Density-matrix conditions for a nine-site piece of the triangular lattice in the Hubbard model

The sites, with one orbital each, lie on a triangular grid:

 1   2
   3   4   5   6
         7   8
           9

The 14 nearest-neighbour bonds are 1–2–3–4–5–6, 7–8–9, 1–3, 2–4, 4–7, 5–7, 5–8, 6–8 and 7–9. The Hamiltonian is H = −t Σ hᵢⱼ + Σ εᵢnᵢ + U Σ nᵢ↑nᵢ↓, where hᵢⱼ = Σσ (c†ᵢσ cⱼσ + h.c.) hops along a bond. Here t = 1 and U = 8, so energies are in units of t. The site energy εᵢ is 3 on site 4, and 0 elsewhere.

We bound E₀, the lowest energy of this finite lattice model with nine electrons and any spin, by minimizing ⟨H⟩ under conditions that every two-electron density matrix obeys. The dual solutions are verified in interval arithmetic.

Bounds are rounded outwards (lower ones down, upper ones up, after a tiny safety margin that can shift even round values). Gaps, gains and their percentages come from the printed numbers.

The one-electron levels are −3.132, −2.227, −0.618, 0.115, 0.873, 1, 1.456, 1.618 and 3.915, so nine free electrons leave an open shell, with one in the orbital at 0.873. The best determinant found gives E₀ ≤ 0.294 and a Lanczos vector of spin 1/2 over 15,876 determinants gives E₀ ≤ −0.550, a correlation energy of 0.844.

Averaged over spin rotations and the four permutations of the sites that preserve H, the one- and two-electron density matrices have 690 distinct entries, which fix ⟨H⟩ and are tied by ⟨Σnᵢ⟩ = 9 and ⟨c†c(Σnᵢ − 9)⟩ = 0. Condition D asks for ⟨A†A⟩ ≥ 0 for every combination A of products cc, which gives blocks of 45 singlet and 36 triplet pairs. Alone, it lets all 36 electron pairs take the ground state of two electrons with the one-body terms divided by 8. That energy is at least −0.6814 for a singlet and −0.6700 for a triplet, so E₀ ≥ 36×(−0.6814) = −24.5304. This puts 6.75 electrons in one orbital.

Q does the same for c†c†, and G for c†c less a constant, with 81 charge and 81 spin operators. T1 and T2 ask for ⟨A†A + AA†⟩ ≥ 0 with A made of ccc or of c†cc, in which three-electron terms cancel; T2 has 729 spin-½ and 324 spin-3/2 operators. Symmetry splits the blocks further.

conditions | largest block | seconds | E₀ ≥ | gap/correlation energy
DQ | 25 | 0.3 | −4.079 | 418%
DG | 41 | 0.4 | −1.821 | 151%
DQG | 41 | 0.5 | −1.602 | 125%
DQG + T1 | 100 | 2.2 | −1.024 | 56%
DQG + T2 terms within a bond | 48 | 0.7 | −1.456 | 107%
DQG + T2 terms on any two sites | 111 | 1.5 | −1.084 | 63%
DQG + T1 + T2 | 306 | 21 | −0.819 | 32%
DQG at Sᶻ = ½, without the spin average | 81 | 5.7 | −1.488 | 111%

The optima found violate the missing conditions by these lowest eigenvalues, for A with a unit vector of coefficients over distinct products of spin orbitals.

optimum | Q (singlet, triplet) | G (charge, spin) | T1 (spin ½, 3/2) | T2 (spin ½, 3/2)
D | −3.4, −3.4 | −13, −24 | −3.4, −3.4 | −24, −24
DQ | imposed | −0.75, −0.81 | −0.21, −0.14 | −0.89, −0.88
DG | −0.080, −0.021 | imposed | −0.12, −0.057 | −0.17, −0.11
DQG | imposed | imposed | −0.13, −0.060 | −0.18, −0.11
DQG + T1 | imposed | imposed | imposed | −0.044, −0.058

A most violated T2 operator at the DQG optimum has 2%, 57% and 41% of its weight on one, two and three sites. Of the 0.783 that T1 and T2 gain together, T1 alone brings 74% and T2 within bonds 19%. Taking one block out of DQG lowers its unrounded bound by 0.411 for G's spin block, 0.278 for D's singlets, 0.211 for Q's singlets and 0.107 for G's charge block, and by under 0.001 for Q's triplets or D's triplets. Some of the uncertified optimal moments compare with the symmetry-averaged trial state's as follows.

moment | DQ | DQG | all five | trial state
⟨n₁⟩ | 1.010 | 1.011 | 0.997 | 0.989
⟨n₂⟩ | 0.997 | 1.019 | 1.032 | 1.033
⟨n₄⟩ | 0.904 | 0.861 | 0.863 | 0.874
⟨n₅⟩ | 1.018 | 1.018 | 1.024 | 1.030
⟨n₆⟩ | 1.022 | 1.021 | 1.008 | 1.000
⟨n₁↑n₁↓⟩ | 0.035 | 0.038 | 0.033 | 0.030
⟨n₂↑n₂↓⟩ | 0.028 | 0.054 | 0.060 | 0.055
⟨n₄↑n₄↓⟩ | 0.012 | 0.019 | 0.025 | 0.027
⟨n₅↑n₅↓⟩ | 0.051 | 0.065 | 0.072 | 0.071
⟨n₆↑n₆↓⟩ | 0.049 | 0.052 | 0.046 | 0.043
⟨h₁₂⟩ | 0.707 | 0.564 | 0.577 | 0.606
⟨h₂₃⟩ | 0.711 | 0.416 | 0.198 | 0.066
⟨h₂₄⟩ | 0.501 | 0.570 | 0.572 | 0.522
⟨h₄₅⟩ | 0.831 | 0.657 | 0.627 | 0.627
⟨h₅₆⟩ | 0.895 | 0.640 | 0.624 | 0.660
⟨S₁·S₂⟩ | −0.640 | −0.285 | −0.369 | −0.432
⟨S₂·S₃⟩ | −0.692 | −0.072 | 0.092 | 0.212
⟨S₂·S₄⟩ | −0.258 | −0.188 | −0.263 | −0.249
⟨S₄·S₅⟩ | −0.573 | −0.219 | −0.237 | −0.269
natural occupation 4 | 1.713 | 1.395 | 1.296 | 1.292
natural occupation 5 | 0.642 | 0.812 | 0.933 | 1.000
natural occupation 6 | 0.571 | 0.697 | 0.693 | 0.684

As U varies, the first three rungs give these lower bounds.

U | best determinant | trial spin | E₀ ≤ | DQ | DG | DQG | last gap/correlation energy
−4 | −21.625 | 1/2 | −22.554 | −141.001 | −24.021 | −23.767 | 131%
1 | −8.530 | 1/2 | −8.644 | −8.998 | −8.736 | −8.680 | 32%
2 | −6.281 | 1/2 | −6.731 | −7.741 | −7.065 | −6.931 | 44%
4 | −2.652 | 1/2 | −3.704 | −6.018 | −4.603 | −4.383 | 65%
8 | 0.294 | 1/2 | −0.550 | −4.079 | −1.821 | −1.602 | 125%
16 | 1.720 | 1/2 | 1.223 | −2.181 | 0.333 | 0.458 | 154%